Four estimates tested against bounds for the transverse-field Ising model on two triangles that share a side

The bonds ⟨ij⟩ are 1–2, 1–3, 2–3, 2–4, 3–4. With Pauli matrices, H = Σ J ZᵢZⱼ − Σ h Xᵢ. On which side of the lowest eigenvalue E₀ do the usual estimates from three moments of a state φ fall?
  (a) J = −1; h = 2; φ is built from a configuration of lowest energy
  (b) J = −3; h = 4; φ is spread over all configurations
  (c) J = −3 on 2–3 and 1 elsewhere; h = 1; φ is spread over all configurations

Bounds are rounded outwards (lower ones down, upper ones up), while estimates and Ritz values are rounded to the nearest. Percentages come from the rounded numbers as printed.

(a) No off-diagonal element is positive, so by Perron–Frobenius some ground state is nonnegative and has every symmetry. Up to the site permutations (1 4) and (2 3), and flipping all spins, the amplitudes (with their weights) are ψ₁ on ↑↑↑↑ (2), ψ₂ on ↓↑↑↑ (4), ψ₃ on ↑↓↑↑ (4), ψ₄ on ↓↓↑↑ (4), ψ₅ on ↓↑↑↓ (2). The weight w counts the configurations that share an amplitude. H is symmetric for the squared norm Σ wψ², and ⟨H⟩ = Σ wψ(Hψ)/Σ wψ². On the amplitudes, H acts as
  (Hψ)₁ = −5ψ₁ − 4ψ₂ − 4ψ₃
  (Hψ)₂ = −2ψ₁ − ψ₂ − 4ψ₄ − 2ψ₅
  (Hψ)₃ = −2ψ₁ + ψ₃ − 4ψ₄ − 2ψ₅
  (Hψ)₄ = −4ψ₂ − 4ψ₃ + ψ₄
  (Hψ)₅ = −4ψ₂ − 4ψ₃ + 3ψ₅

φ = (1, 0, 0, 0, 0) has Hφ = (−5, −2, −2, 0, 0) and H²φ = (41, 12, 8, 16, 16). Its means of H, H² and H³ are −10/2, 82/2, −570/2, so its energy is η = −5, with variance σ² = 16 and third central moment κ = 80. In the span of φ and Hφ, the Ritz values are η + y ± √(y² + σ²) with y = κ/(2σ²), here −5/2 ± √(25/4 + 16) ≈ −7.217, 2.217, and φ's squared overlap with the lower state is p = [1 + y/√(y² + σ²)]/2 ≈ 0.765.

For any positive ψ, the lowest level is a weighted average of the entry-by-entry ratios Hψ/ψ, as the overlap of ψ with that nonnegative ground state shows. So the least ratio is a lower bound (Barta), while ⟨H⟩ is an upper bound. ψ = (54, 29, 23, 21, 18) gives Hψ = (−478, −257, −205, −187, −154), with ratios of about −8.85, −8.86, −8.91, −8.90, −8.56. The least gives E₀ ≥ −205/23 ≥ −8.9131, and ⟨H⟩ = (−51624 − 29812 − 18860 − 15708 − 5544)/(5832 + 3364 + 2116 + 1764 + 648) ≤ −8.8566.

Hence −8.9131 ≤ E₀ ≤ −8.8566, a gap of 1.5% of the trial energy's depth below the best unsymmetrized configuration (at −5). Numerically (uncertified) E₀ ≈ −8.8570, so the lower bound has over 99% of the slack.

Set against that enclosure, the estimates from φ (with the Ritz values and p unrounded) are
  Weinstein, η − σ: −9.000, below E₀
  Temple, η − σ²/(β − η) with the upper Ritz value for β: −7.217, above E₀
  Davidson, which multiplies the lower Ritz value's gain on η by 2 − p: −7.738, above E₀
  connected moments, η − σ⁴/κ: −8.200, above E₀
Temple's formula has returned the lower Ritz value, an upper bound: it needs a β that is at most the second level.

(b) Now
  (Hψ)₁ = −15ψ₁ − 8ψ₂ − 8ψ₃
  (Hψ)₂ = −4ψ₁ − 3ψ₂ − 8ψ₄ − 4ψ₅
  (Hψ)₃ = −4ψ₁ + 3ψ₃ − 8ψ₄ − 4ψ₅
  (Hψ)₄ = −8ψ₂ − 8ψ₃ + 3ψ₄
  (Hψ)₅ = −8ψ₂ − 8ψ₃ + 9ψ₅

φ = (1, 1, 1, 1, 1) has Hφ = (−31, −19, −13, −13, −7) and H²φ = (721, 313, 217, 217, 193). Its means of H, H² and H³ are −256/16, 4816/16, −93760/16, so η = −16, with σ² = 45 and κ = 396. The Ritz values are −58/5 ± √(484/25 + 45) ≈ −19.622, −3.578, and p ≈ 0.774.

ψ = (60, 23, 17, 14, 11) gives Hψ = (−1220, −465, −345, −278, −221), with ratios of about −20.33, −20.22, −20.29, −19.86, −20.09. The least gives E₀ ≥ −61/3 ≥ −20.3334, and ⟨H⟩ = (−146400 − 42780 − 23460 − 15568 − 4862)/(7200 + 2116 + 1156 + 784 + 242) ≤ −20.2704.

Hence −20.3334 ≤ E₀ ≤ −20.2704, a gap of 1.2% of the trial energy's depth below the best unsymmetrized configuration (at −15). Numerically E₀ ≈ −20.2715, so the lower bound has 98% of the slack.

Set against that enclosure, the estimates from φ (with the Ritz values and p unrounded) are
  Weinstein: −22.708, below E₀
  Temple: −19.622, above E₀
  Davidson: −20.440, below E₀
  connected moments: −21.114, below E₀

(c) Now
  (Hψ)₁ = ψ₁ − 2ψ₂ − 2ψ₃
  (Hψ)₂ = −ψ₁ − 3ψ₂ − 2ψ₄ − ψ₅
  (Hψ)₃ = −ψ₁ + 3ψ₃ − 2ψ₄ − ψ₅
  (Hψ)₄ = −2ψ₂ − 2ψ₃ + 3ψ₄
  (Hψ)₅ = −2ψ₂ − 2ψ₃ − 7ψ₅

φ = (1, 1, 1, 1, 1) has Hφ = (−3, −7, −1, −1, −11) and H²φ = (13, 37, 13, 13, 93). Its means of H, H² and H³ are −64/16, 464/16, −3264/16, so η = −4, with σ² = 13 and κ = 16. The Ritz values are −44/13 ± √(64/169 + 13) ≈ −7.042, 0.273, and p ≈ 0.584.

ψ = (4, 11, 5, 3, 42) gives Hψ = (−28, −85, −37, −23, −326), with ratios of about −7, −7.73, −7.4, −7.67, −7.76. The least gives E₀ ≥ −163/21 ≥ −7.7620, and ⟨H⟩ = (−224 − 3740 − 740 − 276 − 27384)/(32 + 484 + 100 + 36 + 3528) = −8091/1045 ≤ −7.7425.

Hence −7.7620 ≤ E₀ ≤ −7.7425, a gap of 2.6% of the trial energy's depth below the best unsymmetrized configuration (at −7). Numerically E₀ ≈ −7.7436, so the lower bound has 94% of the slack.

Set against that enclosure, the estimates from φ (with the Ritz values and p unrounded) are
  Weinstein: −7.606, above E₀
  Temple: −7.042, above E₀
  Davidson: −8.308, below E₀
  connected moments: −14.563, below E₀
Weinstein's interval η ± σ always holds some level, but here not the lowest.